Five protons in the 0i13/2 shell with a 1/r repulsion: bounds on the lowest I = 7/2 level

Five protons occupy one j = 13/2 orbit, a finite basis of 14 states. In MeV,
H = 2 n₀ + 1.76 n₂ + 1.59 n₄ + 1.49 n₆ + 1.43 n₈ + 1.41 n₁₀ + 1.47 n₁₂,
where n_J counts the pairs of angular momentum J = 0, 2, …, 12. The pair energies are the matrix elements of 1/r between oscillator orbitals, scaled and rounded. Bound E, the lowest of the five levels with total spin I = 7/2.

Bounds are rounded outwards (lower ones down, upper ones up), and the certificate's collected terms down. Gaps and percentages come from the printed numbers.

⟨H⟩ depends only on the mean n_J ≥ 0, so minimizing it under any conditions that every state obeys bounds E from below. There are 5·4/2 = 10 pairs, so E ≥ 10·1.41 = 14.1. Written as a sum over pairs, I² fixes X = 6 n₂ + 20 n₄ + 42 n₆ + 72 n₈ + 110 n₁₀ + 156 n₁₂ at I(I + 1) + 5·3·j(j + 1) = 63/4 + 2925/4 = 747. These sum rules give 14.285, at n₈ = 353/38 and n₁₀ = 27/38.

The square of the rank-k multipole operator (k = 2, …, 13) can't be negative. Recoupled into pairs, it is G_k = 5 + 2 Σ R_k(J) n_J ≥ 0, with R_k(J) = −14{13/2 13/2 J; 13/2 13/2 k} (a 6j symbol). With v particles unpaired (the seniority), the quasi-spin Casimir gives n₀ = (5 − v)(11 − v)/28. The levels divide into 1 with v = 3 and 4 with v = 5, so n₀ ≤ 4/7.

Of these 13 inequalities the minimum violates four. Each step imposes the violated one that raises the bound most. Bounds come from the unrounded minima.
1. G₂ = 5 + (260 n₀ + 213 n₂ + 115 n₄ − 6 n₆ − 106 n₈ − 125 n₁₀ + 13 n₁₂)/130 is −3.26 there. Imposing G₂ ≥ 0 gives E ≥ 14.506, at n₆ ≈ 4.982, n₈ ≈ 0.3737 and n₁₀ ≈ 4.644. In its place, G₁₀ (which was −1.6) would give 14.354, G₉ (which was −0.97) would give 14.314 and G₅ (which was −1.0) would give 14.311.
2. G₇ = 5 − (1385670 n₀ − 330429 n₂ − 177745 n₄ + 409149 n₆ − 465201 n₈ + 488675 n₁₀ + 155727 n₁₂)/692835 is −0.967 there. Imposing G₇ ≥ 0 gives E ≥ 14.506, at n₆ ≈ 4.705, n₈ ≈ 1.048, n₁₀ ≈ 4.101 and n₁₂ ≈ 0.1466.
Now all 13 hold. For a certificate, subtract the conditions with rounded multipliers, collect terms, and give all 10 pairs the lowest coefficient:
H ≥ H − 0.0679 G₂ − 0.0000713 G₇ + 0.000263 (X − 747)
≥ −0.53632 + 1.86434 n₀ + 1.65029 n₂ + 1.53517 n₄ + 1.50422 n₆ + 1.50425 n₈ + 1.50426 n₁₀ + 1.50425 n₁₂
≥ −0.53632 + 10·1.50422 ≥ 14.505. The unrounded certificate, which isn't printed, proves the stronger 14.506.
Leaving out one group at a time, the linear program falls to 14.314 without the even-rank G_k and by just 7×10⁻⁵ (before rounding) without the odd-rank G_k, and can spare seniority.

Trial states in this sector bound E from above. The one of seniority 3, with n_J ≈ 0.57, 0.59, 1.49, 1.25, 1.69, 3.24, 1.18, gives E ≤ 15.116. One of greatest G₂, with n_J ≈ 0.09, 1.51, 1.80, 1.01, 1.91, 1.11, 2.56, gives E ≤ 15.279. The best I = 7/2 vector in 93 determinants (40 ms), with n_J ≈ 0.01, 0.52, 1.13, 1.47, 4.25, 1.19, 1.43, gives E ≤ 14.781. The best vector's excess of 0.276 MeV over 14.505 comes from the certificate's terms (multiplier times value in the unrounded state), led by 0.0679·2.34 for G₂ (58%), 0.14607·0.523 for n₂ (28%) and 0.03095·1.13 for n₄ (13%).

For O of the form a†a†a† (T1) or a†a†a (T2), the three-body terms of O†O + OO† ≥ 0 cancel, which leaves 34 matrix conditions on the n_J, of size ≤ 7. Step 2 violates twelve, above all T2 at rank 11/2. That one implies −18 n₀ + 147 n₂ + 154 n₄ − 21 n₆ + 30 n₈ − 38 n₁₀ + 31 n₁₂ ≥ 0, where step 2 has −219, and this cut alone gives 14.506. With all 34, a minimum (uncertified) has n_J ≈ 0.00, 0.00, 0.97, 2.60, 3.33, 2.29, 0.82.
conditions | E ≥ | gap | time
sum rules | 14.285 | 84% | <1 ms
linear program | 14.506 | 47% | <1 ms
+ T1 | 14.511 | 46% | 10 ms
+ T2 | 14.597 | 31% | 30 ms
Gaps to the upper bound are shares of the 0.59 MeV spread of the pair energies. So 14.597 ≤ E ≤ 14.781 MeV, with the lower bound from the T2 row, whose own certificate isn't printed.

Nearby spins have these numbers of levels, two lower bounds and upper bound.
I | levels | linear program | + T1, T2 | E ≤
1/2 | 1 | 14.510 | 14.604 | 15.114
3/2 | 3 | 14.509 | 14.602 | 14.764
5/2 | 5 | 14.507 | 14.600 | 14.704
7/2 | 5 | 14.506 | 14.597 | 14.781
9/2 | 7 | 14.503 | 14.593 | 14.661
11/2 | 7 | 14.500 | 14.589 | 14.640
13/2 | 8 | 14.497 | 14.583 | 14.630
15/2 | 8 | 14.493 | 14.577 | 14.618
A further trial vector, of unrestricted spin, puts the ground state at or below 14.482. Run on all 22 possible spins, listed or not, the linear program leaves 21/2 ≤ I ≤ 45/2 for it, the least bound among the rest being 14.484 at I = 19/2. Adding T1 and T2 leaves 35/2 ≤ I ≤ 45/2, the least bound among the rest being 14.487 at I = 33/2.